Lehmann's bounds on two ¹Σ⁺ levels of LiHe₃⁷⁺ (line with spacings R, 2R and R, R = 1 bohr)

Two electrons move in the continuum around fixed nuclei: He(1), Li, He(2) and He(3) lie on a line in that order, with spacings R, 2R and R, where R = 1. In atomic units Ĥ = h₁ + h₂ + 1/r₁₂, with h = −∇²/2 − 2/r_He(1) − 3/r_Li − 2/r_He(2) − 2/r_He(3). Energies omit the nuclear repulsion, 4/1 + 6/1 + 6/2 + 4/3 + 6/3 + 4/4 ≈ 17.333. The point group is C∞v, of whose rotations about the z axis only multiples of 45° are used to sort the states. In the sector ¹Σ⁺ (totally symmetric), the levels are E₀ ≤ E₁ ≤ …, with each multiplet counted once. Enclose the lowest few together.

Energy bounds are rounded outwards (lower ones and ρ down, upper ones up), and certified gaps are rounded up. The height above E₀ and its percentage come from the printed bounds.

The states of h below −2.59 are counted by the eigenvalues above 1 of its Birman–Schwinger kernel. Expanding that in 1540 Sturmians, with a bound on the rest, shows that eigenvalue number 16 is at most 0.992, so there are only 15: 7×σ + 3×π + δ. Gaussian orbitals |i⟩ approximate those, and 2×π + 3×σ more allow for correlation. Bounds on their residuals prove h ≥ Σ eᵢ|i⟩⟨i| − 2.59(1 − P), where P projects on all 22. These are the main ones used below, with their radius about the centre of charge, their mean inverse distance from each kind of centre (which shows where they sit) and their e:

orbital | √⟨r²⟩ | ⟨1/r_He(1)⟩ | ⟨1/r_Li⟩ | ⟨1/r_He(2)⟩ | ⟨1/r_He(3)⟩ | e
1σ | 1.15 | 1.15 | 2.92 | 0.48 | 0.32 | −8.254
2σ | 1.58 | 0.32 | 0.46 | 1.94 | 1.40 | −6.299
3σ | 1.83 | 2.03 | 1.21 | 0.42 | 0.34 | −5.429
4σ | 1.85 | 0.44 | 0.61 | 1.12 | 1.49 | −4.612
5σ | 1.8 | 0.51 | 0.85 | 0.89 | 0.63 | −3.624

Without repulsion a configuration has its bare energy, the sum of its e. A state with an electron outside P is only known to lie above −8.254 − 2.59 = −10.844, a ceiling on every bound from these orbitals. Bazley's projection restores part of the repulsion: by Cauchy–Schwarz, 1/r₁₂ is at least the operator that is (Q r₁₂ Q)⁻¹ on a set Q of configurations and 0 elsewhere, so that replacement lowers every level.

Alone in Q, a configuration is lifted by 1/⟨r₁₂⟩, which is less than its true ⟨1/r₁₂⟩, while the others stay at their bare energies. The lowest few are:

sector | configuration | bare | ⟨r₁₂⟩ | bare + 1/⟨r₁₂⟩ | ⟨1/r₁₂⟩
¹Σ⁺ | (1σ)² | −8.254 − 8.254 = −16.508 | 0.7438 | −15.16 | 1.83
¹Σ⁺ | 1σ 2σ | −8.254 − 6.299 = −14.553 | 2.457 | −14.15 | 0.449
¹Σ⁺ | 1σ 3σ | −8.254 − 5.429 = −13.683 | 1.084 | −12.76 | 1.29
¹Σ⁺ | 1σ 4σ | −8.254 − 4.612 = −12.866 | 2.458 | −12.46 | 0.568
¹Σ⁺ | (2σ)² | −6.299 − 6.299 = −12.598 | 1.035 | −11.63 | 1.31
¹Σ⁺ | 1σ 5σ | −8.254 − 3.624 = −11.878 | 1.932 | −11.36 | 0.779
¹Σ⁺ | 2σ 3σ | −6.299 − 5.429 = −11.728 | 2.946 | −11.39 | 0.425

That projection supplies a ρ ≤ Eₙ. Take the lowest n Ritz functions ψ of K correlated Gaussians, with upper bounds λ and residuals r = (Ĥ − λ)ψ. If their matrix of (Ĥ − x)(Ĥ − ρ) has k negative eigenvalues, then at least k levels lie between x and ρ, so Eₙ₋ₖ > x. That is Lehmann's bound. Even with half its kinetic energy, h is certified to stay above −15.5. So with T the electrons' kinetic energy and any s > 0, Ĥ + c ≥ (T + s)/2 for c = 31 + s/2. Dividing the product by Ĥ + c gives a weighted bound, in which (ρ + c)μ takes the place of ‖r‖² when x is near λ, for a certified μ ≥ 2⟨r|(T + s)⁻¹|r⟩. For comparison, "one by one" estimates the gap from applying that to single functions from the top down, each taking as its ρ the better of the result for the level above and Bazley's bound on it.

¹Σ⁺ has 10·11/2 (σ⊗σ) + 5·6/2 (π⊗π) + 1·2/2 (δ⊗δ) = 71 configurations. With Q made from the lowest orbitals:

orbitals | size of Q | E₀ ≥ | E₁ ≥ | E₂ ≥
1 | 1 | −15.164 | −14.553 | −13.683
2 | 3 | −15.163 | −14.144 | −13.683
3 | 6 | −15.133 | −14.137 | −12.866
4 | 10 | −15.117 | −14.124 | −12.713
7 | 16 | −15.079 | −14.123 | −12.710
15 | 35 | −15.071 | −14.121 | −12.692
18 | 47 | −15.022 | −14.120 | −12.677
22 | 71 | −14.981 | −14.118 | −12.660

Take n = 2, ρ = −12.66, s = 10 and c = 36. In brackets is each Ritz value's gap to its weighted lower bound, with both rounded outwards:

K | λ₀ | λ₁ | seconds
8 | −14.592 (3.789) | −13.898 (3.898) | 0.4
16 | −14.761 (1.617) | −14.012 (1.770) | 0.8
32 | −14.800 (0.237) | −14.076 (0.536) | 1.8
64 | −14.809 (0.039) | −14.092 (0.108) | 4.8
128 | −14.8106 (0.0052) | −14.095 (0.013) | 14
256 | −14.81078 (0.00057) | −14.0957 (0.0013) | 50

At K = 256, the certified gaps compare with the estimates from the matrix's diagonal alone:

level | ‖r‖²/(ρ − λ) | unweighted gap | μ(ρ + c)/(ρ − λ) | weighted gap | one by one
E₀ | 1.06/2.15078 ≈ 0.49 | 0.50 | 5.10×10⁻⁵·23.34/2.15078 ≈ 0.00055 | 0.00057 | 0.0016
E₁ | 0.972/1.4357 ≈ 0.68 | 0.68 | 7.07×10⁻⁵·23.34/1.4357 ≈ 0.0011 | 0.0013 | 0.0011

level | leading configurations (uncertified) | best enclosure | height above E₀
E₀ | (1σ)² 96% | [−14.81135, −14.81078] | —
E₁ | 1σ 2σ 98% | [−14.0970, −14.0957] | [0.71378, 0.71565] (±0.13%)